Choosing operators to bound an electron attachment energy: two C–C σ bonds of methyloxirane with its C1–C2 bond stretched to 2.60 Å

Methyloxirane (C₃H₆O, SMILES CC1CO1, with its heavy atoms numbered from the left), with its C1–C2 bond stretched from 1.51 to 2.60 Å. Bond lengths in Å: C2–C3 1.46. We keep 4 electrons in 4 localized RHF/6-31G* orbitals, and freeze the other 28. Filled in the mean field: 1 = σ(C2–C3), 2 = σ(C1–C2). Empty: 3 = σ*(C1–C2), 4 = σ*(C2–C3).

Let a_p and b_p remove an up and a down electron from orbital p, and E_pq = a_p†a_q + b_p†b_q. Then H = Σ h_pq E_pq + ½ Σ (pq|rs) (E_pq E_rs − δ_qr E_ps) is defined by these rounded integrals, with h_pq = h_qp and (pq|rs) = (qp|rs) = (rs|pq). Any others are set to zero. That can drop small repulsion integrals, apart from their mean field, which we add to h. With that and the rounding, this H is only a model of the active space. Energies are in millihartree.
h11 = −2012, h22 = −1457, h33 = −1248, h44 = −1157, h12 = −74, h13 = 14, h14 = −133, h23 = 254, h24 = −43, h34 = 36
(11|11) = 682, (11|22) = 323, (11|33) = 332, (11|44) = 607, (22|22) = 450, (22|33) = 442, (22|44) = 325, (33|33) = 470, (33|44) = 336, (44|44) = 593
(12|12) = 14, (13|13) = 15, (14|14) = 150, (23|23) = 160, (24|24) = 16, (34|34) = 17
(11|12) = 10, (11|13) = 12, (11|14) = 6, (11|23) = −121, (11|24) = 32, (11|34) = −12, (22|12) = 17, (22|13) = −20, (22|14) = 68, (22|23) = −24, (22|24) = −3, (33|12) = 13, (33|13) = −17, (33|14) = 72, (33|23) = −6, (33|24) = −4, (33|34) = 2, (44|12) = 6, (44|13) = 12, (44|14) = 3, (44|23) = −125, (44|24) = 22, (44|34) = −4
(12|13) = −13, (12|14) = 17, (12|23) = −14, (12|24) = 10, (12|34) = −11, (13|14) = −12, (13|24) = −9, (13|34) = 12, (14|23) = −44, (14|24) = −6, (14|34) = 10, (23|24) = −5, (23|34) = −6, (24|34) = −15

Let E₁ be the lowest energy of this finite-basis H for 4 electrons with total spin 0 (sector 1), and E₂ that for 5 electrons with total spin 1/2 (sector 2), in the same orbitals. To bound E₂ − E₁ we need both energies from both sides. ⟨H⟩ is linear in the moments γ_pq = ⟨E_pq⟩ and Γ(pq|rs) = ⟨E_pq E_rs⟩ − δ_qr γ_ps, the spin-free one- and two-electron reduced density matrices (RDMs). As H is real, we can take the state to be real, with γ_pq = γ_qp and Γ(pq|rs) = Γ(rs|pq) = Γ(qp|sr). Minimizing ⟨H⟩ over all values of the moments that meet a chosen set of necessary conditions is a semidefinite program, and gives a lower bound (the variational 2-RDM method, or bootstrap).

Our operators are the excitations E_pq, the triplet excitations M_pq = √6 b_p†a_q, the singlet pairs S_pq = b_q a_p + b_p a_q, the triplet pairs T_pq = √6 a_q a_p, the hole pairs S† and T†, and c_p = √2 a_p and c†. The square roots only clear fractions. Averaging a state over all directions of its spin leaves γ and Γ unchanged, so we always do so, for trial states too. Then γ and Γ determine the averages of our operators' products. Normal ordering gives
⟨E_pq†E_rs⟩ = δ_pr γ_qs + Γ(qp|rs)
⟨M_pq†M_rs⟩ = 3δ_pr γ_qs − Γ(qp|rs) − 2Γ(qs|rp)
⟨T_pq†T_rs⟩ = Γ(pr|qs) − Γ(ps|qr)
For holes, add 2δ_pq w_rs + 2δ_rs w_pq − δ_ps w_rq − δ_rq w_ps to each Γ(pq|rs), where w = δ − γ.

The N-representability conditions that we impose are:
- Sum rules, two for the number of electrons and one for the total spin: in sector 1, Σ γ_pp = 4, Σ_r Γ(pq|rr) = 3γ_pq and Σ_r Γ(pr|rq) = 0, and in sector 2, Σ γ_pp = 5, Σ_r Γ(pq|rr) = 4γ_pq and Σ Γ(pq|qp) = −4.
- Box bounds: 0 ≤ γ_pp ≤ 2, 0 ≤ Γ(pp|qq) ≤ 4, and any other γ is within ±1 and Γ within ±2.
- ⟨A†A⟩ ≥ 0 for each single operator A above.
- The square O†O has ⟨O†O⟩ ≥ 0 for every real combination O of the operators in a chosen basis, so that their moment matrix ⟨A†B⟩ is positive semidefinite. It has a block for each type of operator, and the constant 1 counts as type E. Complete blocks give the P (S, T), Q (S†, T†) and G (E, M) conditions.

This H is small enough to diagonalize, so we do that first. To make a trial state for each sector, we take the main kets of its exact lowest state, and optimize and round their amplitudes. Each trial state, which we don't normalize, gives an upper bound. In its kets, pq creates the singlet pair a_p†b_q† + a_q†b_p†, pp creates a_p†b_p†, and a lone p creates a_p†.
ψ₁ = 200|11 22⟩ − 61|11 33⟩ − 18|22 44⟩ + 6|33 44⟩ − 3|12 33⟩ − 3|12 34⟩ + 2|11 23⟩ + 2|11 34⟩ + 2|14 23⟩ + 2|22 34⟩ − |12 44⟩ + |24 33⟩
Its energy is U₁ ≈ −4608.091, and its correlation energy, counted from its first ket, is 66. The orbitals hold 1.98, 1.83, 0.17 and 0.02 electrons.

ψ₂ = 200|11 22 3⟩ − 17|22 44 3⟩ − 13|11 22 4⟩ − 11|14 22 3⟩ − 7|14 33 2⟩ − 6|22 33 1⟩ + 4|11 33 2⟩ + 4|22 34 1⟩ − 3|11 44 2⟩ − 3|11 44 3⟩ − 2|24 33 1⟩ − |12 44 3⟩ − |22 33 4⟩ + |22 44 1⟩
Its energy is U₂ ≈ −4443.651, and its correlation energy, counted from the determinant of its most occupied natural orbitals, is 16.4. The orbitals hold 1.97, 2.00, 1.00 and 0.03 electrons. We also solve each sector with complete blocks beforehand, and use those bounds and the exact energies to decide when to stop.

Each sector's gap is its U minus its lower bound, a gain is a rise of that bound, and the window on E₂ − E₁ is the sum of the two gaps. We use one basis for both sectors. We start from 16 operators, and add 16 by a quick search in sector 1 that, after each solve, takes the candidate with the highest estimated gain per operator. That gives this basis:
Complete blocks: S, T
Block E: E14, E23, E32, E41
Block M: M11, M12, M13, M14, M41
Block S†: all but S12†, S14† and S34†
The bounds are then −4617.53 and −4527.5.

At each step we look for single operators or groups of up to three that would rule out either sector's minimizer, and shortlist them by cheap estimates that use the trial states. We try each candidate by solving both sectors again, and keep the one that narrows the window most per operator. Those that we show or work through are picked afterwards: the winner, the best for each sector alone, and a sample that favours the better ones. We give each with the lowest eigenvalue that its block would have at each sector's minimizer. It can gain only where that is negative. Choices are made before rounding, and ties or very near ties are broken arbitrarily. Gains, losses and computed bounds follow from the rounded gaps, so a very small gain or loss shows as zero. Moments, matrix entries, weights and other diagnostics are each rounded from unrounded values, so they can disagree in the last digits, or show as zero when small. Numbers are computed in floating point unless they are called proved. Proved bounds are rounded outwards, and their differences come from the printed numbers. By the minimizer we mean the optimal moments, taken near their analytic centre if they aren't unique.

The dual solution is a certificate: it writes ⟨H⟩ as the bound plus nonnegative terms, such as weighted squares. A term's slack is its value in ψ, so the slacks add up to the gap and show where the bound, or ψ, falls short. In a tight certificate, an operator's square can therefore have a large weight only if the operator nearly annihilates ψ. A certificate's split into squares isn't unique, so squares that we quote in different places can come from different splits.

Step 1. The gaps are 9.44 and 83.8. We try 22 candidates, and show 10.
Sector 2. Slack in each block or other part of the certificate, leaving out any that rounds to zero: single operators 1, E 6, M 6, S 57, S† 2, T 12.
Sector 2. The off-diagonal moments that lower the minimizer's energy most, relative to ψ₂, are γ12 = 0.52 (0.00 in ψ₂; coefficient −148 in ⟨H⟩, counting every term with this moment), Γ(12|23) = 0.97 (−0.03 in ψ₂; coefficient −28 in ⟨H⟩), Γ(11|23) = 0.06 (−0.04 in ψ₂; coefficient −242 in ⟨H⟩) and Γ(14|33) = −0.25 (−0.12 in ψ₂; coefficient 144 in ⟨H⟩).
The minimizer in sector 2 has Γ(12|23) = 0.97 (−0.03 in ψ₂; coefficient −28 in ⟨H⟩), γ22 = 1.98, γ33 = 1.00, Γ(11|33) = 1.93, Γ(13|22) = 0.13, Γ(13|31) = −0.99 and Γ(22|22) = 1.96. For O = M13 + M22,
⟨O†O⟩ = [3γ33 − 2Γ(11|33) − Γ(13|31)] + [3γ22 − 3Γ(22|22)] − 2[2Γ(12|23) + Γ(13|22)] = 0.13 + 0.06 − 4.14 = −3.95, against 0.05 in ψ₂.
add | eigenvalue in sector 1 | in sector 2 | gain in sector 1 | in sector 2
E13 | −0.045 | −0.88 | 1.98 | 12.4
E21 | −0.0033 | −1.0 | 0.26 | 19.1
E31 | −0.0079 | −0.092 | 0.97 | 7.1
M21 | −0.011 | −1.6 | 0.16 | 15.4
M22 | −0.067 | −2.1 | 1.65 | 28.8
M23 | −0.018 | −1.9 | 0.47 | 15.5
M24 | −0.14 | −0.34 | 1.09 | 2.5
M33 | −0.036 | −0.019 | 0.36 | 0.4
S14† | −0.10 | −0.57 | 2.68 | 23.0
S34† | −0.032 | −0.26 | 1.23 | 7.7
We keep M22, which flips the spin in σ(C1–C2).

Step 2. The gaps are 7.79 and 55.0. We try 23 candidates, and show 7.
Sector 1. Terms with most slack, taking at most one from each block: the square of S14 − 0.96 S34 + 0.3 S33 − 0.24 S13 + … with weight 52 has 2.3; the square of E14 − 0.16 E23 − 0.13 E32 + 0.11 E41 with weight 240 has 1.1; the square of T14 − 0.73 T23 − 0.31 T24 + 0.22 T13 + … with weight 56 has 0.7.
The minimizer in sector 2 has Γ(14|23) = 0.235 (0.06 in ψ₂; coefficient −88 in ⟨H⟩), γ14 = −0.185 (−0.12 in ψ₂; coefficient −266 in ⟨H⟩), γ22 = 1.97, γ23 = 0.06, γ44 = 0.076, Γ(14|41) = −0.001 and Γ(23|32) = −0.98. For O = E14 − 0.2 E32 + 0.2,
⟨O†O⟩ = [γ44 + Γ(14|41)] + 0.04[γ22 + Γ(23|32)] + 0.04 − 0.4Γ(14|23) + 0.4γ14 − 0.08γ23 = 0.0750 + 0.0396 + 0.0400 − 0.0940 − 0.0740 − 0.0048 = −0.0182, against 0.046 in ψ₂.
add | eigenvalue 1 | eigenvalue 2 | gain 1 | gain 2
1 | −0.00041 | −0.050 | 0.04 | 6.2
E22 | −0.00019 | −0.066 | 0.01 | 5.4
E31 | −0.0061 | −0.13 | 0.76 | 8.8
M21 | −0.0089 | −2.5 | 0.11 | 26.6
M33 | −0.0041 | −0.051 | 0.05 | 1.8
S14† | −0.087 | −0.62 | 2.15 | 33.3
c1†, c2† | 0.030 | −0.54 | 0.00 | 22.5
We keep S14†, which puts a singlet pair into σ(C2–C3) and σ*(C2–C3). To see why S14† and S44† go together, note that S14†|14 22 3⟩ = −S44†|11 22 3⟩ and S14†|22 34 1⟩ = 0.5 S44†|11 22 3⟩. In ψ₂, |14 22 3⟩, |22 34 1⟩ and |11 22 3⟩ have amplitudes −11, 4 and 200, so they cancel in S14† − 0.065 S44†. Its square averages to 0.0042 in ψ₂, against 0.021 for S14† alone. The new certificate in sector 2 has S14† in the square of S14† + 0.3 S33† − 0.26 S11† + 0.17 S24† − 0.12 S44† + …, with weight 144, and its cross terms with S14† supply −49 of the coefficient −148 of γ12 in ⟨H⟩.

Step 3. The gaps are 5.64 and 21.71. We try 27 candidates, and show 8.
Sector 1. Terms with most slack: the square of S34 − 0.39 S33 + 0.23 S44 − 0.2 S23 + … with weight 75 has 1.3; the square of T23 + 0.95 T24 − 0.78 T14 − 0.32 T13 + … with weight 16 has 0.7; the square of S14† − 0.7 S13† − 0.65 S23† + 0.25 S24† + … with weight 45 has 0.6.
Sector 1. Off the diagonal, the energy is lowered most by Γ(14|23) = 0.12 (0.07 in ψ₁; coefficient −88 in ⟨H⟩), Γ(14|33) = −0.020 (0.000 in ψ₁; coefficient 144 in ⟨H⟩) and Γ(14|14) = −0.198 (−0.179 in ψ₁; coefficient 150 in ⟨H⟩).
The minimizer in sector 2 has Γ(13|41) = 0.011 (0.06 in ψ₂; coefficient −24 in ⟨H⟩), γ34 = −0.099 (−0.066 in ψ₂; coefficient 72 in ⟨H⟩), γ33 = 1.017, γ44 = 0.06, Γ(13|31) = −1.006 and Γ(14|41) = 0.01. For O = E13 + 0.7 E14,
⟨O†O⟩ = [γ33 + Γ(13|31)] + 0.49[γ44 + Γ(14|41)] + 1.4[γ34 + Γ(13|41)] = 0.011 + 0.034 − 0.123 = −0.078, against 0.022 in ψ₂.
add | eigenvalue 1 | eigenvalue 2 | gain 1 | gain 2
1 | −0.00047 | −0.037 | 0.02 | 4.58
E13 | −0.0075 | −0.093 | 0.41 | 2.89
E31 | −0.0017 | −0.017 | 0.31 | 1.19
M23 | −0.010 | −0.13 | 0.21 | 1.67
M31 | −0.0064 | −0.088 | 0.17 | 2.75
M33 | −0.00033 | −0.033 | 0.00 | 1.08
S12† | −0.020 | −0.22 | 0.58 | 4.87
S34† | −0.0066 | −0.13 | 0.31 | 5.68
We keep S34†, which puts a singlet pair into σ*(C1–C2) and σ*(C2–C3).

Step 4. The gaps are 5.33 and 16.03. We try 27 candidates, and show 6.
The minimizer in sector 2 has Γ(12|41) = −0.15 (0.00 in ψ₂; coefficient 34 in ⟨H⟩) and Γ(11|24) = 0.07 (0.00 in ψ₂; coefficient 64 in ⟨H⟩). For A = T14† and B = T12†,
⟨A†A⟩ = 6 − 3γ11 − 3γ44 + Γ(11|44) − Γ(14|41) = 0
⟨A†B⟩ = −3γ24 + Γ(11|24) − Γ(12|41) = 0.18, ⟨B†B⟩ = 6 − 3γ11 − 3γ22 + Γ(11|22) − Γ(12|21) = 0.03
So O = A − 0.9B has ⟨O†O⟩ = −0.30, against 0.002 in ψ₂.
add | eigenvalue 1 | eigenvalue 2 | gain 1 | gain 2
1 | −0.00061 | −0.023 | 0.03 | 2.91
M23 | −0.014 | −0.21 | 0.30 | 2.11
M31 | −0.0025 | −0.0018 | 0.06 | 0.08
S12† | −0.031 | −0.30 | 0.99 | 6.04
T12†, T13†, T14† | 0.0001 | −0.26 | 0.00 | 3.08
T12†, T14† | 0.0015 | −0.17 | 0.00 | 0.43
We keep S12†, which puts a singlet pair into σ(C2–C3) and σ(C1–C2). Note that S12†|14 33 2⟩ = −S34†|11 22 3⟩ and S12†|24 33 1⟩ = −S34†|11 22 3⟩. In ψ₂, |14 33 2⟩, |24 33 1⟩ and |11 22 3⟩ have amplitudes −7, −2 and 200, so they cancel in S12† − 0.045 S34†. Its square averages to 0.000067 in ψ₂, against 0.0021 for S12† alone. The new certificate in sector 2 has S12† in the square of S12† − 0.21 S23† − 0.2 S13† + 0.08 S14† − 0.07 S34† + …, with weight 71, and its cross terms with S12† supply 12 of the coefficient 34 of Γ(12|41) in ⟨H⟩.

Step 5. The gaps are 4.34 and 9.99. We try 28 candidates, and show 7.
Sector 1. Slack by part: E 0.43, M 0.05, S 1.35, S† 1.17, T 1.34.
The minimizer in sector 2 has Γ(14|23) = 0.17 (0.06 in ψ₂; coefficient −88 in ⟨H⟩) and γ24 = 0.014 (−0.002 in ψ₂; coefficient −86 in ⟨H⟩). For A = E14, B = E12 and C = E32,
⟨A†A⟩ = γ44 + Γ(14|41) = 0.046
⟨A†B⟩ = γ24 + Γ(12|41) = 0.018, ⟨B†B⟩ = γ22 + Γ(12|21) = 0.030
⟨A†C⟩ = Γ(14|23) = 0.173, ⟨B†C⟩ = Γ(12|23) = −0.061, ⟨C†C⟩ = γ22 + Γ(23|32) = 0.99
So O = A − 0.8B − 0.2C has ⟨O†O⟩ = −0.013, against 0.061 in ψ₂.
add | eigenvalue 1 | eigenvalue 2 | gain 1 | gain 2
E12 | −0.00015 | −0.018 | 0.01 | 0.32
E12, E33 | −0.0012 | −0.037 | 0.05 | 3.01
E21, E34 | −0.017 | −0.0081 | 0.48 | 0.52
E22 | −0.0013 | −0.026 | 0.07 | 3.18
E33 | −0.0012 | −0.024 | 0.04 | 1.96
M31 | −0.00030 | −0.0059 | 0.00 | 0.23
M42 | −0.00036 | −0.010 | 0.01 | 0.36
We keep E22, which counts the electrons in σ(C1–C2). Note that E14|14 22 3⟩ = E22|11 22 3⟩ and E14|22 34 1⟩ = −0.5 E22|11 22 3⟩. In ψ₂, |14 22 3⟩, |22 34 1⟩ and |11 22 3⟩ have amplitudes −11, 4 and 200, so they cancel in E14 + 0.065 E22. Its square averages to 0.021 in ψ₂, against 0.034 for E14 alone. The new certificate in sector 2 has E22 in the square of E14 − 0.11 E32 + 0.11 E41 + 0.06 E22 + …, with weight 295, and its cross terms with E22 supply 41 of the coefficient 136 of Γ(14|22) in ⟨H⟩.

Step 6. The gaps are 4.27 and 6.81. We try 29 candidates, and show 8.
Sector 2. Terms with most slack: the square of S14† + 0.94 S13† − 0.33 S11† − 0.32 S12† + … with weight 48 has 1.2; the square of E14 − 0.11 E32 + 0.11 E41 − 0.1 E23 + … with weight 295 has 1.1; the square of S34 + 0.33 S44 + 0.18 S13 − 0.15 S33 + … with weight 57 has 1.0.
The minimizer in sector 2 has γ13 = 0.08 (0.03 in ψ₂; coefficient 28 in ⟨H⟩) and γ44 = 0.038 (0.030 in ψ₂). For A = T14† and B = T34†,
⟨A†A⟩ = 6 − 3γ11 − 3γ44 + Γ(11|44) − Γ(14|41) = 0
⟨A†B⟩ = −3γ13 + Γ(13|44) − Γ(14|43) = −0.25, ⟨B†B⟩ = 6 − 3γ33 − 3γ44 + Γ(33|44) − Γ(34|43) = 2.94
So O = A + 0.1B has ⟨O†O⟩ = −0.021, against 0.016 in ψ₂.
add | eigenvalue 1 | eigenvalue 2 | gain 1 | gain 2
1 | −0.00094 | −0.00013 | 0.04 | 0.00
E12, E43 | −0.017 | −0.013 | 0.43 | 0.50
E21, E34 | −0.017 | −0.0084 | 0.49 | 0.30
E31 | −0.00078 | −0.00055 | 0.14 | 0.11
M31 | −0.00026 | −0.010 | 0.00 | 0.26
M44 | −0.000001 | −0.023 | 0.00 | 0.30
T13†, T14† | 0.0006 | −0.048 | 0.00 | 0.51
T14†, T34† | 0.0007 | −0.022 | 0.00 | 1.57
We keep T14† and T34†.

Step 7. The gaps are 4.27 and 5.24. We try 28 candidates, and show 6.
The minimizer in sector 2 has Γ(12|41) = 0.04 (0.00 in ψ₂; coefficient 34 in ⟨H⟩). For A = E14, B = E12, C = E41 and D = E22,
⟨A†A⟩ = γ44 + Γ(14|41) = 0.042
⟨A†B⟩ = γ24 + Γ(12|41) = 0.034, ⟨B†B⟩ = γ22 + Γ(12|21) = 0.034
⟨A†C⟩ = Γ(14|14) = −0.183, ⟨B†C⟩ = Γ(12|14) = 0.00, ⟨C†C⟩ = γ11 + Γ(14|41) = 1.97
⟨A†D⟩ = Γ(14|22) = −0.23, ⟨B†D⟩ = Γ(12|22) = 0.00, ⟨C†D⟩ = Γ(14|22) = −0.23, ⟨D†D⟩ = γ22 + Γ(22|22) = 3.99
So O = A − 0.7B + 0.1C + 0.06D has ⟨O†O⟩ = −0.022, against 0.019 in ψ₂.
add | eigenvalue 1 | eigenvalue 2 | gain 1 | gain 2
E12 | −0.000080 | −0.023 | 0.01 | 0.27
E21 | −0.00038 | −0.0058 | 0.08 | 0.56
E21, E34 | −0.017 | −0.0077 | 0.49 | 0.71
M32 | −0.0039 | −0.0026 | 0.03 | 0.06
M42 | −0.00033 | −0.013 | 0.01 | 0.30
M43 | 0 | −0.016 | 0.00 | 0.32
We keep E21, which moves an electron from σ(C2–C3) to σ(C1–C2). Since E21 puts an electron into the nearly full σ(C1–C2), it nearly annihilates ψ₂, and its square averages to only 0.0031 there. The new certificate in sector 2 has E21 in the square of E14 − 0.34 E21 + 0.14 E23 + 0.09 E41 + …, with weight 261, and its cross terms with E21 supply −24 of the coefficient −28 of Γ(12|23) in ⟨H⟩.

Step 8. The gaps are 4.19 and 4.68. We try 27 candidates, and show 7.
Sector 1. Terms with most slack: the square of S34 − 0.46 S24 + 0.27 S44 − 0.19 S23 + … with weight 49 has 0.9; the square of T24 − 0.44 T23 − 0.24 T14 − 0.21 T13 + … with weight 14 has 0.8; the square of S12† − 0.69 S13† + 0.6 S14† − 0.29 S23† + … with weight 32 has 0.5.
Sector 2. Terms with most slack: the square of S34 + 0.36 S44 − 0.19 S24 + 0.18 S33 + … with weight 58 has 0.9; the square of S13† − 0.31 S12† − 0.21 S23† − 0.21 S24† + … with weight 58 has 0.8.
The minimizer in sector 2 has Γ(12|43) = 0.090 (0.00 in ψ₂; coefficient −22 in ⟨H⟩), γ33 = 0.999, γ44 = 0.037, Γ(11|33) = 1.964, Γ(13|31) = −0.99, Γ(13|42) = −0.085, Γ(22|44) = 0.066 and Γ(24|42) = −0.032. For O = M24 + 0.8 M13,
⟨O†O⟩ = [3γ44 − 2Γ(22|44) − Γ(24|42)] + 0.64[3γ33 − 2Γ(11|33) − Γ(13|31)] − 1.6[2Γ(12|43) + Γ(13|42)] = 0.011 + 0.038 − 0.152 = −0.103, against 0.028 in ψ₂.
add | eigenvalue 1 | eigenvalue 2 | gain 1 | gain 2
E12, E34 | −0.017 | −0.069 | 0.45 | 0.40
E12, E43 | −0.017 | −0.012 | 0.46 | 0.73
E33 | −0.00077 | −0.017 | 0.03 | 0.39
E34 | −0.016 | −0.0019 | 0.41 | 0.15
E43 | −0.00023 | −0.0090 | 0.05 | 0.66
M23, M24, M32 | −0.014 | −0.073 | 0.14 | 0.47
M24 | 0 | −0.070 | 0.00 | 0.30
We keep E43, which moves an electron from σ*(C1–C2) to σ*(C2–C3).

Step 9. The gaps are 4.14 and 4.02. We try 26 candidates, and show 7.
Sector 1. Off the diagonal, the energy is lowered most by Γ(14|14) = −0.197 (−0.179 in ψ₁; coefficient 150 in ⟨H⟩), Γ(14|23) = 0.091 (0.065 in ψ₁; coefficient −88 in ⟨H⟩), Γ(14|33) = −0.015 (0.000 in ψ₁; coefficient 144 in ⟨H⟩) and Γ(11|24) = −0.030 (0.000 in ψ₁; coefficient 64 in ⟨H⟩).
The minimizer in sector 2 has Γ(23|44) = 0.022 (−0.003 in ψ₂; coefficient −250 in ⟨H⟩). For A = E23, B = E44 and C = E41,
⟨A†A⟩ = γ33 + Γ(23|32) = 0.005
⟨A†B⟩ = Γ(23|44) = 0.022, ⟨B†B⟩ = γ44 + Γ(44|44) = 0.057
⟨A†C⟩ = Γ(14|23) = 0.09, ⟨B†C⟩ = γ14 + Γ(14|44) = −0.11, ⟨C†C⟩ = γ11 + Γ(14|41) = 1.97
So O = A − 0.4B − 0.07C has ⟨O†O⟩ = −0.013, against 0.0077 in ψ₂.
add | eigenvalue 1 | eigenvalue 2 | gain 1 | gain 2
E11 | −0.0011 | −0.012 | 0.04 | 0.26
E12, E13 | −0.017 | −0.026 | 0.54 | 0.19
E24, E33 | −0.0013 | −0.025 | 0.16 | 0.42
E34 | −0.017 | −0.0016 | 0.42 | 0.10
E44 | −0.00041 | −0.011 | 0.01 | 0.14
M23 | −0.0027 | −0.0066 | 0.02 | 0.02
M33 | 0 | −0.0029 | 0.00 | 0.09
We keep E34, which moves an electron from σ*(C2–C3) to σ*(C1–C2). Since E34 takes an electron from the nearly empty σ*(C2–C3), it nearly annihilates ψ₁, and its square averages to only 0.018 there. The new certificate in sector 1 has E34 in the square of E34 − 0.21 E14 − 0.2 E21 − 0.08 E43 + …, with weight 47, and its cross terms with E34 supply −19 of the coefficient −22 of Γ(12|34) in ⟨H⟩.

Step 10. The gaps are 3.72 and 3.92. We try 23 candidates, and show 11.
Sector 2. Slack by part: single operators 0.13, E 0.70, M 0.38, S 1.11, S† 1.28, T 0.05, T† 0.27.
The minimizer in sector 2 has Γ(11|23) = −0.09 (−0.04 in ψ₂; coefficient −242 in ⟨H⟩). For A = E23, B = E11 and C = E22,
⟨A†A⟩ = γ33 + Γ(23|32) = 0.0053
⟨A†B⟩ = Γ(11|23) = −0.0942, ⟨B†B⟩ = γ11 + Γ(11|11) = 3.925
⟨A†C⟩ = γ23 + Γ(22|23) = −0.0745, ⟨B†C⟩ = Γ(11|22) = 3.933, ⟨C†C⟩ = γ22 + Γ(22|22) = 3.988
So O = A + 0.4B − 0.36C has ⟨O†O⟩ = −0.0043, against 0.013 in ψ₂.
add | eigenvalue 1 | eigenvalue 2 | gain 1 | gain 2
E11 | −0.0019 | −0.015 | 0.08 | 0.35
E12, E13 | −0.0053 | −0.024 | 0.27 | 0.16
E24 | −0.0020 | −0.018 | 0.06 | 0.19
E33 | −0.0011 | −0.018 | 0.05 | 0.36
E42 | −0.00062 | −0.00033 | 0.08 | 0.06
M23 | −0.0012 | −0.0075 | 0.06 | 0.02
M23, M32 | −0.10 | −0.0078 | 0.53 | 0.14
M24 | −0.00011 | −0.012 | 0.01 | 0.02
M31 | −0.00046 | −0.0027 | 0.02 | 0.02
M44 | −0.000002 | −0.0075 | 0.00 | 0.05
T12† | 0.0007 | −0.038 | 0.00 | 0.05
We keep E11, which counts the electrons in σ(C2–C3). The new certificate in sector 2 has E11 in the square of E14 + 0.16 E23 + 0.15 E11 − 0.15 E21 + …, with weight 143.

Step 11. The gaps are 3.64 and 3.57. We try 23 candidates, and show 10.
The minimizer in sector 2 has Γ(13|34) = −0.007 (0.027 in ψ₂; coefficient 24 in ⟨H⟩). For A = E34, B = E21, C = E31 and D = E22,
⟨A†A⟩ = γ44 + Γ(34|43) = 0.0227
⟨A†B⟩ = Γ(12|34) = 0.0031, ⟨B†B⟩ = γ11 + Γ(12|21) = 0.0064
⟨A†C⟩ = γ14 + Γ(13|34) = −0.123, ⟨B†C⟩ = Γ(12|31) = 0.026, ⟨C†C⟩ = γ11 + Γ(13|31) = 0.97
⟨A†D⟩ = Γ(22|34) = −0.142, ⟨B†D⟩ = γ12 + Γ(12|22) = 0.012, ⟨C†D⟩ = Γ(13|22) = 0.06, ⟨D†D⟩ = γ22 + Γ(22|22) = 3.99
So O = A − 0.8B + 0.15C + 0.04D has ⟨O†O⟩ = −0.0045, against 0.0064 in ψ₂.
add | eigenvalue 1 | eigenvalue 2 | gain 1 | gain 2
1 | −0.00091 | −0.0011 | 0.01 | 0.06
E13 | −0.00060 | −0.0077 | 0.10 | 0.17
E31 | −0.00083 | −0.0070 | 0.12 | 0.25
E33 | −0.0010 | −0.0047 | 0.01 | 0.14
M21, M24 | −0.0013 | −0.014 | 0.01 | 0.20
M23 | −0.0011 | −0.0038 | 0.05 | 0.09
M23, M32 | −0.10 | −0.0046 | 0.50 | 0.14
M34 | −0.00091 | −0.0011 | 0.00 | 0.02
M44 | 0 | −0.0073 | 0.00 | 0.15
T24† | 0.0002 | −0.010 | 0.00 | 0.02
We keep E31, which moves an electron from σ(C2–C3) to σ*(C1–C2). Note that E34|14 22 3⟩ = E31|11 22 3⟩ and E34|22 34 1⟩ = −2 E31|11 22 3⟩. In ψ₂, |14 22 3⟩, |22 34 1⟩ and |11 22 3⟩ have amplitudes −11, 4 and 200, so they cancel in E34 + 0.095 E31. Its square averages to 0.013 in ψ₂, against 0.021 for E34 alone. The new certificate in sector 2 has E31 in the square of E34 − 0.93 E21 + 0.14 E31 + 0.13 E23 + …, with weight 46, and its cross terms with E31 supply 13 of the coefficient 24 of Γ(13|34) in ⟨H⟩.

Step 12. The gaps are 3.52 and 3.32. We try 23 candidates, and show 11.
The minimizer in sector 2 has Γ(12|41) = 0.016 (0.001 in ψ₂; coefficient 34 in ⟨H⟩) and γ24 = 0.007 (−0.002 in ψ₂; coefficient −86 in ⟨H⟩). For A = E14, B = E12, C = E41 and D = E11,
⟨A†A⟩ = γ44 + Γ(14|41) = 0.0381
⟨A†B⟩ = γ24 + Γ(12|41) = 0.0238, ⟨B†B⟩ = γ22 + Γ(12|21) = 0.033
⟨A†C⟩ = Γ(14|14) = −0.177, ⟨B†C⟩ = Γ(12|14) = 0.001, ⟨C†C⟩ = γ11 + Γ(14|41) = 1.97
⟨A†D⟩ = γ14 + Γ(11|14) = −0.238, ⟨B†D⟩ = γ12 + Γ(11|12) = 0.01, ⟨C†D⟩ = Γ(11|14) = −0.12, ⟨D†D⟩ = γ11 + Γ(11|11) = 3.93
So O = A − 0.6B + 0.1C + 0.06D has ⟨O†O⟩ = −0.011, against 0.015 in ψ₂.
add | eigenvalue 1 | eigenvalue 2 | gain 1 | gain 2
1 | −0.00080 | −0.00073 | 0.01 | 0.05
E12 | −0.0036 | −0.015 | 0.14 | 0.36
E13 | −0.00044 | −0.0039 | 0.07 | 0.13
E24 | −0.0018 | −0.011 | 0.02 | 0.25
E24, E33 | −0.0019 | −0.029 | 0.03 | 0.37
E33 | −0.00093 | −0.0044 | 0.01 | 0.12
M21 | −0.0021 | −0.0057 | 0.01 | 0.07
M23, M32 | −0.11 | −0.0042 | 0.52 | 0.04
M33 | −0.000086 | −0.0039 | 0.00 | 0.04
M44 | −0.00012 | −0.0057 | 0.00 | 0.04
T12† | 0.0006 | −0.051 | 0.00 | 0.37
We keep E12, which moves an electron from σ(C1–C2) to σ(C2–C3).

Step 13. The gaps are 3.38 and 2.964. We try 22 candidates, and show 6.
Sector 2. Terms with most slack: the square of S13† + 0.55 S24† − 0.22 S12† + 0.18 S33† + … with weight 74 has 0.7; the square of S34 + 0.72 S14 − 0.65 S44 − 0.55 S24 + … with weight 24 has 0.38; the square of T14† + 0.04 T34† with weight 197 has 0.28.
Sector 2. Off the diagonal, the energy is lowered most by Γ(23|44) = 0.008 (−0.003 in ψ₂; coefficient −250 in ⟨H⟩), Γ(14|14) = −0.180 (−0.166 in ψ₂; coefficient 150 in ⟨H⟩) and γ14 = −0.113 (−0.117 in ψ₂; coefficient −266 in ⟨H⟩).
The minimizer in sector 1 has Γ(13|24) = 0.11 (0.01 in ψ₁; coefficient −18 in ⟨H⟩). For A = M23, B = M14 and C = M32,
⟨A†A⟩ = 3γ33 − 2Γ(22|33) − Γ(23|32) = 0.513
⟨A†B⟩ = −2Γ(12|34) − Γ(14|32) = −0.018, ⟨B†B⟩ = 3γ44 − 2Γ(11|44) − Γ(14|41) = 0.06
⟨A†C⟩ = −3Γ(23|23) = 1.66, ⟨B†C⟩ = −2Γ(13|24) − Γ(14|23) = −0.31, ⟨C†C⟩ = 3γ22 − 2Γ(22|33) − Γ(23|32) = 5.48
So O = A − 0.8B − 0.3C has ⟨O†O⟩ = −0.071, against 0.046 in ψ₁.
add | eigenvalue 1 | eigenvalue 2 | gain 1 | gain 2
E13 | −0.00068 | −0.0041 | 0.05 | 0.207
M23 | −0.0019 | −0.0015 | 0.05 | 0.023
M23, M32 | −0.11 | −0.0015 | 0.60 | 0.023
M24 | −0.00062 | −0.0028 | 0.00 | 0.063
M31 | −0.00084 | −0.0015 | 0.02 | 0.039
M34 | −0.0020 | −0.00012 | 0.01 | 0.001
We keep M23 and M32. Note that M23|11 33⟩ = −M32|11 22⟩. These kets have amplitudes −61 and 200 in ψ₁, so they cancel in M23 − 0.3 M32. Its square averages to 0.0035 in ψ₁, against 0.51 for M23 alone. The new certificate in sector 1 has M32 in the square of M14 − 0.57 M22 − 0.39 M23 + 0.14 M32 + …, with weight 11, and its cross terms with M32 supply −6.2 of the coefficient −18 of Γ(13|24) in ⟨H⟩.

Step 14. The gaps are 2.776 and 2.941. We try 22 candidates, and show 10.
Sector 1. Terms with most slack: the square of E34 + 0.94 E12 − 0.75 E14 − 0.34 E21 + … with weight 27 has 1.0; the square of S23† − 0.98 S14† + 0.46 S11† − 0.39 S12† + … with weight 47 has 0.25; the square of S34 − 0.33 S23 + 0.31 S44 − 0.28 S33 + … with weight 49 has 0.25.
The minimizer in sector 1 has Γ(33|44) = 0.017 (0.005 in ψ₁). For A = E11, B = E22, C = E33 and D = E44,
⟨A†A⟩ = γ11 + Γ(11|11) = 3.9522
⟨A†B⟩ = Γ(11|22) = 3.62514, ⟨B†B⟩ = γ22 + Γ(22|22) = 3.6509
⟨A†C⟩ = Γ(11|33) = 0.33058, ⟨B†C⟩ = Γ(22|33) = 0.00195, ⟨C†C⟩ = γ33 + Γ(33|33) = 0.3450
⟨A†D⟩ = Γ(11|44) = 0.00243, ⟨B†D⟩ = Γ(22|44) = 0.02792, ⟨C†D⟩ = Γ(33|44) = 0.01697, ⟨D†D⟩ = γ44 + Γ(44|44) = 0.0419
So O = A − B − C + D has ⟨O†O⟩ = −0.0025, against 0.0034 in ψ₁.
add | eigenvalue 1 | eigenvalue 2 | gain 1 | gain 2
E13 | −0.0016 | −0.0049 | 0.061 | 0.202
E33, E42, E44 | −0.0038 | −0.0042 | 0.569 | 0.171
E33, E44 | −0.0034 | −0.0039 | 0.346 | 0.099
E42 | −0.00057 | −0.00074 | 0.063 | 0.071
E44 | −0.00038 | −0.00073 | 0.007 | 0.028
M21 | −0.00012 | −0.010 | 0.002 | 0.120
M24 | −0.0033 | −0.0034 | 0.022 | 0.071
M31 | −0.0011 | −0.0012 | 0.021 | 0.027
M42 | −0.0016 | −0.00023 | 0.012 | 0.003
T12† | 0.0007 | −0.0018 | 0.000 | 0.071
We keep E13, which moves an electron from σ*(C1–C2) to σ(C2–C3).

Step 15. The gaps are 2.715 and 2.739. We try 23 candidates, and show 9.
Sector 2. Slack by part: single operators 0.14, E 0.82, M 0.13, S 0.56, S† 0.73, T 0.10, T† 0.26.
The minimizer in sector 1 has Γ(22|33) = 0.0021 (0.0032 in ψ₁) and γ33 = 0.1739 (0.1732 in ψ₁). For A = E22, B = E33 and C = 1,
⟨A†A⟩ = γ22 + Γ(22|22) = 3.6505
⟨A†B⟩ = Γ(22|33) = 0.00206, ⟨B†B⟩ = γ33 + Γ(33|33) = 0.3452
⟨A†C⟩ = γ22 = 1.82640, ⟨B†C⟩ = γ33 = 0.17386, ⟨C†C⟩ = 1
So O = A + B − 2C has ⟨O†O⟩ = −0.0012, against 0.00086 in ψ₁.
add | eigenvalue 1 | eigenvalue 2 | gain 1 | gain 2
1, E33 | −0.0015 | −0.0022 | 0.545 | 0.199
1, E44 | −0.0013 | −0.0013 | 0.545 | 0.199
E33 | −0.00048 | −0.0022 | 0.036 | 0.108
E33, E44 | −0.0038 | −0.0025 | 0.545 | 0.199
E42 | −0.00068 | −0.00045 | 0.047 | 0.041
M24, M31, M34 | −0.0015 | −0.016 | 0.037 | 0.377
M31 | −0.00090 | −0.0020 | 0.024 | 0.055
M44 | −0.0010 | −0.0010 | 0.010 | 0.004
T24† | 0.0007 | −0.0037 | 0.000 | 0.031
We keep the constant and E33. The sum E22 + E33 counts the electrons in σ(C1–C2) and σ*(C1–C2) together, and that number fluctuates much less than its parts: its variance is 0.0009 in ψ₁, against 0.31 for E33 alone. The new certificate in sector 1 has E33 in the square of E33 + 0.97 E22 + 0.5 E23 − 1.96 + …, with weight 144.

Step 16. The gaps are 2.170 and 2.540. We try 20 candidates, and show 7.
The minimizer in sector 1 has γ24 = −0.018 (0.000 in ψ₁; coefficient −86 in ⟨H⟩). For A = M22, B = M44, C = M24 and D = M42,
⟨A†A⟩ = 3γ22 − 3Γ(22|22) = 0.0040
⟨A†B⟩ = −Γ(22|44) − 2Γ(24|42) = 0.0043, ⟨B†B⟩ = 3γ44 − 3Γ(44|44) = 0.0025
⟨A†C⟩ = 3γ24 − 3Γ(22|24) = −0.0067, ⟨B†C⟩ = −3Γ(24|44) = 0.0022, ⟨C†C⟩ = 3γ44 − 2Γ(22|44) − Γ(24|42) = 0.025
⟨A†D⟩ = −3Γ(22|24) = 0.05, ⟨B†D⟩ = 3γ24 − 3Γ(24|44) = −0.05, ⟨C†D⟩ = −3Γ(24|24) = 0.07, ⟨D†D⟩ = 3γ22 − 2Γ(22|44) − Γ(24|42) = 5.44
So O = A − B + 0.4C − 0.02D has ⟨O†O⟩ = −0.0082, against 0.016 in ψ₁.
add | eigenvalue 1 | eigenvalue 2 | gain 1 | gain 2
E24, E42 | −0.0030 | −0.0024 | 0.330 | 0.181
E42 | −0.00085 | −0.00044 | 0.182 | 0.056
M24, M31, M34 | −0.0035 | −0.013 | 0.146 | 0.279
M24, M42, M44 | −0.0085 | −0.0057 | 0.272 | 0.079
M33 | −0.0020 | −0.0027 | 0.092 | 0.053
M44 | −0.0026 | −0.0021 | 0.092 | 0.005
T12† | 0.0008 | −0.0014 | 0.000 | 0.056
We keep E24 and E42.

Step 17. The gaps are 1.840 and 2.359. We try 19 candidates, and show 9.
The minimizer in sector 1 has γ24 = −0.010 (0.000 in ψ₁; coefficient −86 in ⟨H⟩) and Γ(33|33) = 0.1733 (0.1709 in ψ₁). For A = M22, B = M33 and C = M24,
⟨A†A⟩ = 3γ22 − 3Γ(22|22) = 0.0037
⟨A†B⟩ = −Γ(22|33) − 2Γ(23|32) = −0.0046, ⟨B†B⟩ = 3γ33 − 3Γ(33|33) = 0.0042
⟨A†C⟩ = 3γ24 − 3Γ(22|24) = −0.0022, ⟨B†C⟩ = −2Γ(23|34) − Γ(24|33) = 0.000, ⟨C†C⟩ = 3γ44 − 2Γ(22|44) − Γ(24|42) = 0.02
So O = A + 0.9B + 0.1C has ⟨O†O⟩ = −0.0014, against 0.0071 in ψ₁.
add | eigenvalue 1 | eigenvalue 2 | gain 1 | gain 2
M21 | −0.0011 | −0.0069 | 0.068 | 0.076
M24 | −0.0024 | −0.0037 | 0.074 | 0.029
M24, M33 | −0.0041 | −0.0055 | 0.221 | 0.167
M31 | −0.0016 | −0.0011 | 0.086 | 0.033
M33 | −0.0024 | −0.0033 | 0.111 | 0.147
M34 | −0.00033 | −0.0029 | 0.009 | 0.111
M44 | −0.0028 | −0.0010 | 0.111 | 0.004
T12†, T13† | 0.0010 | −0.0059 | 0.000 | 0.214
T23† | 0.0002 | −0.0053 | 0.000 | 0.170
We keep M33, which flips the spin in σ*(C1–C2).

Step 18. The gaps are 1.729 and 2.212. We try 13 candidates, and show 4.
Sector 1. Terms with most slack: the square of E33 + E22 + 0.45 E34 − 1.98 + … with weight 162 has 0.54; the square of M14 − 0.47 M22 − 0.46 M33 − 0.19 M13 + … with weight 104 has 0.24; the square of T23 − 0.69 T14 + 0.14 T24 − 0.06 T13 + … with weight 42 has 0.13.
Sector 2. Off the diagonal, the energy is lowered most by Γ(11|23) = −0.035 (−0.042 in ψ₂; coefficient −242 in ⟨H⟩), Γ(23|44) = 0.004 (−0.003 in ψ₂; coefficient −250 in ⟨H⟩) and Γ(14|23) = 0.075 (0.059 in ψ₂; coefficient −88 in ⟨H⟩).
The minimizer in sector 1 has Γ(33|33) = 0.1729 (0.1709 in ψ₁) and Γ(11|33) = 0.3380 (0.3400 in ψ₁). For A = M11, B = M33 and C = M31,
⟨A†A⟩ = 3γ11 − 3Γ(11|11) = 0.0043
⟨A†B⟩ = −Γ(11|33) − 2Γ(13|31) = 0.00365, ⟨B†B⟩ = 3γ33 − 3Γ(33|33) = 0.0044
⟨A†C⟩ = −3Γ(11|13) = −0.063, ⟨B†C⟩ = 3γ13 − 3Γ(13|33) = 0.060, ⟨C†C⟩ = 3γ11 − 2Γ(11|33) − Γ(13|31) = 5.43
So O = A − B + 0.02C has ⟨O†O⟩ = −0.0013, against 0.012 in ψ₁.
add | eigenvalue 1 | eigenvalue 2 | gain 1 | gain 2
M24 | −0.0029 | −0.0028 | 0.110 | 0.020
M31 | −0.0030 | −0.0014 | 0.198 | 0.042
T13† | 0.0007 | −0.000018 | 0.000 | 0.002
T23† | 0.0003 | −0.0052 | 0.000 | 0.169
We keep M31, which moves an electron from σ(C2–C3) to σ*(C1–C2) and flips its spin.

Step 19. The gaps are 1.531 and 2.170. We try 15 candidates, and show 8.
Sector 1. Slack by part: E 0.76, M 0.42, S 0.20, S† 0.10, T 0.05.
add | eigenvalue 1 | eigenvalue 2 | gain 1 | gain 2
M21 | −0.00013 | −0.0044 | 0.006 | 0.060
M21, M24, M34 | −0.0016 | −0.012 | 0.052 | 0.651
M24 | −0.0014 | −0.0071 | 0.033 | 0.203
M42 | −0.0014 | −0.00035 | 0.027 | 0.019
M44 | 0 | −0.0032 | 0.000 | 0.089
T12† | 0.0008 | −0.0023 | 0.000 | 0.087
T12†, T13† | 0.0007 | −0.0055 | 0.000 | 0.211
T12†, T13†, T24† | 0.0004 | −0.0065 | 0.000 | 0.234
We keep M24, which moves an electron from σ*(C2–C3) to σ(C1–C2) and flips its spin. The new certificate in sector 2 has M24 in the square of M24 + 0.18 M14 + 0.17 M13 + 0.05 M31 + …, with weight 51, and its cross terms with M24 supply −5.2 of the coefficient −18 of Γ(13|24) in ⟨H⟩.

With 23 operators added, the gaps are 1.498 and 1.967. We stop here, because little is left to gain in this way. Complete blocks would leave 1.457 and 1.160.

The sum-of-squares certificate for the conditions that we chose, rounded to rational numbers and verified in exact arithmetic, proves E₁ ≥ −4609.589. These are some of its main squares:
weight | operator | slack
389 | E14 − 0.17 E22 − 0.17 E33 + 0.34 + … | 0.17
316 | E33 + 0.99 E22 + 0.26 E34 − 2 + … | 0.34
112 | E23 + 0.3 E32 − 0.23 E34 − 0.21 E12 + … | 0.24
18 | M23 − 0.39 M33 − 0.3 M32 + 0.13 M11 + … | 0.04

The sum-of-squares certificate for the conditions that we chose, rounded to rational numbers and verified in exact arithmetic, proves E₂ ≥ −4445.619. These are some of its main squares:
weight | operator | slack
387 | E14 − 0.24 E23 + 0.16 E33 − 0.47 + … | 0.25
98 | E21 − 0.82 E34 + 0.67 E13 + 0.21 E23 + … | 0.59
59 | S11† − 0.26 S12† + 0.26 S33† + 0.09 S44† + … | 0.01
55 | M14 − 0.3 M23 + 0.18 M11 + 0.16 M24 + … | 0.16

With the trial states, we have proved −4609.589 ≤ E₁ ≤ −4608.090 and −4445.619 ≤ E₂ ≤ −4443.650, and so 162.471 ≤ E₂ − E₁ ≤ 165.939. In particular, sector 1 is the lower. This holds for this rounded H, and is not a bound for the real molecule. Our earlier diagonalization gave E₂ − E₁ ≈ 164.603.